An electron in a layer with an electric field: Temple and Lehmann bounds

In effective atomic units, H = −½ d²/dz² + z acts in the 1D continuum region 0 < z < 3, with ψ = 0 on both walls. The electric force is 1, towards the left wall. Enclose E, the second level.

Bounds, including intermediate ones, are rounded outwards (lower ones down, upper ones up). Gaps and percentages come from the printed numbers.

If E < ρ ≤ E₃, the third level, then (H − E)(H − ρ) ≥ 0. That gives Temple's E ≥ ⟨H⟩ − variance/(ρ − ⟨H⟩) whenever ⟨H⟩ < ρ. Since z ≥ 0, and the third level without it is at least 4.934, E₃ ≥ 4.934. Rounding down, take ρ = 4.9.

Put z = 3x and write ψ = f(x). On 0 < x < 1,
  Hf = [−f″ + 54x f]/18.
The measure is dx, and f needs f(0) = 0 and f(1) = 0. The first four basis functions are
  f₁ = x − x²,  Hf₁ = 1/9 + 3x² − 3x³
  f₂ = x² − x³,  Hf₂ = −1/9 + (1/3)x + 3x³ − 3x⁴
  f₃ = x³ − x⁴,  Hf₃ = −(1/3)x + (2/3)x² + 3x⁴ − 3x⁵
  f₄ = x⁴ − x⁵,  Hf₄ = −(2/3)x² + (10/9)x³ + 3x⁵ − 3x⁶
i, j | ⟨fᵢ, fⱼ⟩ | ⟨fᵢ, Hfⱼ⟩ | ⟨Hfᵢ, Hfⱼ⟩
1, 1 | 1/30 | 37/540 | 871/5670
1, 2 | 1/60 | 143/3780 | 2237/22680
2, 2 | 1/105 | 191/7560 | 923/11340
1, 3 | 1/105 | 59/2520 | 79/1134
2, 3 | 1/168 | 11/630 | 1459/22680
3, 3 | 1/252 | 11/840 | 1181/20790
1, 4 | 1/168 | 59/3780 | 235/4536
2, 4 | 1/252 | 19/1512 | 13061/249480
3, 4 | 1/360 | 139/13860 | 12521/249480
4, 4 | 1/495 | 1007/124740 | 19196/405405

The 2×2 secular equation 378ε² − 2226ε + 2857 = 0 has roots 1.8902 and 3.9988 (rounded up), so E ≤ 3.9988. Lehmann's vector, which maximizes the Temple bound, is near
  f = f₂ = x² − x³,
  Hf = −1/9 + (1/3)x + 3x³ − 3x⁴,
with ⟨H⟩ = 191/72 ≈ 2.653 and variance 1.509. Subtracting 1.509/2.247 ≈ 0.672 gives E ≥ 1.981.
The 3×3 secular equation 108ε³ − 1410ε² + 5324ε − 5755 = 0 has roots 1.8902, 3.8581 and 7.3074 (rounded up), so E ≤ 3.8581. Lehmann's vector is near
  f = f₁ − 4f₂ + 2f₃ = x − 5x² + 6x³ − 2x⁴,
  Hf = 5/9 − 2x + (13/3)x² − 15x³ + 18x⁴ − 6x⁵,
with ⟨H⟩ = 139/42 ≈ 3.310 and variance 1.958. Subtracting 1.958/1.59 ≈ 1.231 gives E ≥ 2.07.
The 4×4 secular equation 891ε⁴ − 22770ε³ + 187815ε² − 584860ε + 575951 = 0 has roots 1.8807, 3.7635, 7.1656 and 12.746 (rounded up), so E ≤ 3.7635. Lehmann's vector is near
  f = f₁ + f₂ − 11f₃ + 8f₄ = x − 12x³ + 19x⁴ − 8x⁵,
  Hf = 4x − (29/3)x² + (80/9)x³ − 36x⁴ + 57x⁵ − 24x⁶,
with ⟨H⟩ = 7127/1872 ≈ 3.8072 and variance 0.2825. Subtracting 0.2825/1.093 ≈ 0.2585 gives E ≥ 3.548.

More polynomials close the gap, which is given relative to Δ = E₃ − E ≈ 2.73:
functions | Ritz upper | Temple with Ritz's vector | Lehmann lower | gap/Δ | seconds
2 | 4.0 | 1.0 | 1.9 | 0.77 | 0.003
3 | 3.9 | 1.3 | 2.1 | 0.66 | 0.003
4 | 3.77 | 3.16 | 3.56 | 0.077 | 0.004
5 | 3.738 | 3.701 | 3.724 | 0.0051 | 0.005
7 | 3.73740 | 3.73637 | 3.73703 | 1.4e-4 | 0.009
9 | 3.7373865 | 3.7373644 | 3.7373794 | 2.6e-6 | 0.01
12 | 3.73738630495 | 3.73738630271 | 3.73738630435 | 2.2e-10 | 0.02

The lower bound that each floor gives, with four functions (the last is min Hψ/ψ for a polynomial with two nodes):
floor | ρ | Lehmann
potential's minimum | 4.934 | 3.575
local energy | 6.46 | 3.722
At ρ = 4.9, raising the lower bound from 3.56 to 3.73738630435 closes 84% of the 4-function gap.

Local-energy bounds on the same level as the outer wall moves:
outer wall's z | lower | upper
2.1 | 5.5384 | 5.5385
2.7 | 4.0892 | 4.0893
3 | 3.7373 | 3.7374
3.9 | 3.3147 | 3.3148